A relativistic kinetic energy with a quartic potential in two dimensions

(a) A particle in two dimensions has H = √(p² + M²) + V with M = 0 and V = r⁴ + r³ + r/4 (ħ = c = 1). Enclose its lowest energy E₀ with angular momentum ℓ = 1.
(b) As in (a), with V = 4r⁴ + r³ + r/4.
(c) As in (a), with V = 9r⁴ + r³ + r/4.

Bounds are rounded outwards (lower ones down, upper ones up). Gaps and percentages come from the rounded numbers as printed.

(a) Writing ψ = re^(iθ)f(r) makes f a radial function in 4 dimensions, on which |p| acts as it does there. As e^(−t|p|) preserves positivity, Barta's |p| ≥ (|p|φ)/φ holds for φ > 0. On the Poisson kernel b(b² + r²)^(−5/2), and on its integral over b, |p| acts as −∂/∂b.

φ = (4/9 + r²)^(−3/2) gives |p| ≥ 2/(4/9 + r²). With U = V + 2/(4/9 + r²),
  (9r² + 4)(U − 17/6) = 9r⁶ + 9r⁵ + 4r⁴ + 25r³/4 − 51r²/2 + r + 20/3 = (r − 2/3)²(9r⁴ + 21r³ + 28r² + 137r/4 + 37/25) + (2809/450)(r − 52/53)² ≥ 0
so E₀ ≥ 17/6 > 2.833.

φ = (49/64 + r²)^(−5/2) gives |p| ≥ (7/2 − 8r²/7)/(49/64 + r²). With U = V + (7/2 − 8r²/7)/(49/64 + r²),
  (64r² + 49)(U − 49/16) = 64r⁶ + 64r⁵ + 49r⁴ + 65r³ − 1884r²/7 + 49r/4 + 1183/16 = (r − 3/4)²(64r⁴ + 160r³ + 253r² + 709r/2 + 11681/112) + 16(r − 215/224)² + 6669/12544 ≥ 0
so E₀ ≥ 49/16 > 3.062.

Upper bound. The state f = e^(−a²r²/2) has ⟨H⟩ = 3√π·a/4 + 6/a⁴ + 15√π/(8a³) + 3√π/(16a). That is least near a = 2.04, and a = 2 gives E₀ ≤ 3√π/2 + 3/8 + 15√π/64 + 3√π/32 = 3/8 + 117√π/64 < 3.616.

So 3.062 ≤ E₀ ≤ 3.616, a gap of 15% of the height above M + min V (3.61). Numerically (uncertified) E₀ ≈ 3.6099. On the same scale the lower bounds 2.833 and 3.062 miss it by 22% and 15%, and the upper by 0.17%.

(b) φ = (9/25 + r²)^(−3/2) gives |p| ≥ (9/5)/(9/25 + r²). With U = V + (9/5)/(9/25 + r²),
  (25r² + 9)(U − 33/10) = 100r⁶ + 25r⁵ + 36r⁴ + 61r³/4 − 165r²/2 + 9r/4 + 153/10 = r(r − 3/5)²(100r³ + 145r² + 174r + 3437/20) + (1527/25)(r − 1/2)² + 183r/125 + 3/100 ≥ 0
so E₀ ≥ 33/10 = 3.3.

φ = (9/16 + r²)^(−5/2) gives |p| ≥ (3 − 4r²/3)/(9/16 + r²). With U = V + (3 − 4r²/3)/(9/16 + r²),
  (16r² + 9)(U − 57/16) = 64r⁶ + 16r⁵ + 36r⁴ + 13r³ − 235r²/3 + 9r/4 + 255/16 = (r − 5/8)²(64r⁴ + 96r³ + 131r² + 3408r/25 + 204/5) + 293r³/100 + 91r²/960 ≥ 0
so E₀ ≥ 57/16 > 3.56.

Upper bound. The state f = e^(−a²r²/2) has ⟨H⟩ = 3√π·a/4 + 24/a⁴ + 15√π/(8a³) + 3√π/(16a). That is least near a = 2.48, and a = 5/2 gives E₀ ≤ 15√π/8 + 384/625 + 3√π/25 + 3√π/40 < 4.29.

So 3.56 ≤ E₀ ≤ 4.29, a gap of 17% of the height above M + min V (4.28). Numerically (uncertified) E₀ ≈ 4.277. On the same scale the lower bounds 3.30 and 3.56 miss it by 23% and 17%, and the upper by 0.30%.

(c) φ = (1/4 + r²)^(−3/2) gives |p| ≥ (3/2)/(1/4 + r²). With U = V + (3/2)/(1/4 + r²),
  (4r² + 1)(U − 15/4) = 36r⁶ + 4r⁵ + 9r⁴ + 2r³ − 15r² + r/4 + 9/4 = r(r − 1/2)²(36r³ + 40r² + 40r + 32) + 7(r − 31/56)² + 47/448 ≥ 0
so E₀ ≥ 15/4 = 3.75.

φ = (9/16 + r²)^(−5/2) gives |p| ≥ (3 − 4r²/3)/(9/16 + r²). With U = V + (3 − 4r²/3)/(9/16 + r²),
  (16r² + 9)(U − 49/12) = 144r⁶ + 16r⁵ + 81r⁴ + 13r³ − 260r²/3 + 9r/4 + 45/4 = r(r − 1/2)²(144r³ + 160r² + 205r + 178) + (481/12)(r − 39/74)² + 69/592 ≥ 0
so E₀ ≥ 49/12 > 4.08.

Upper bound. The state f = e^(−a²r²/2) has ⟨H⟩ = 3√π·a/4 + 54/a⁴ + 15√π/(8a³) + 3√π/(16a). That is least near a = 2.86, and a = 3 gives E₀ ≤ 9√π/4 + 2/3 + 5√π/72 + √π/16 = 2/3 + 343√π/144 < 4.89.

So 4.08 ≤ E₀ ≤ 4.89, a gap of 17% of the height above M + min V (4.86). Numerically (uncertified) E₀ ≈ 4.858. On the same scale the lower bounds 3.75 and 4.08 miss it by 23% and 16%, and the upper by 0.66%.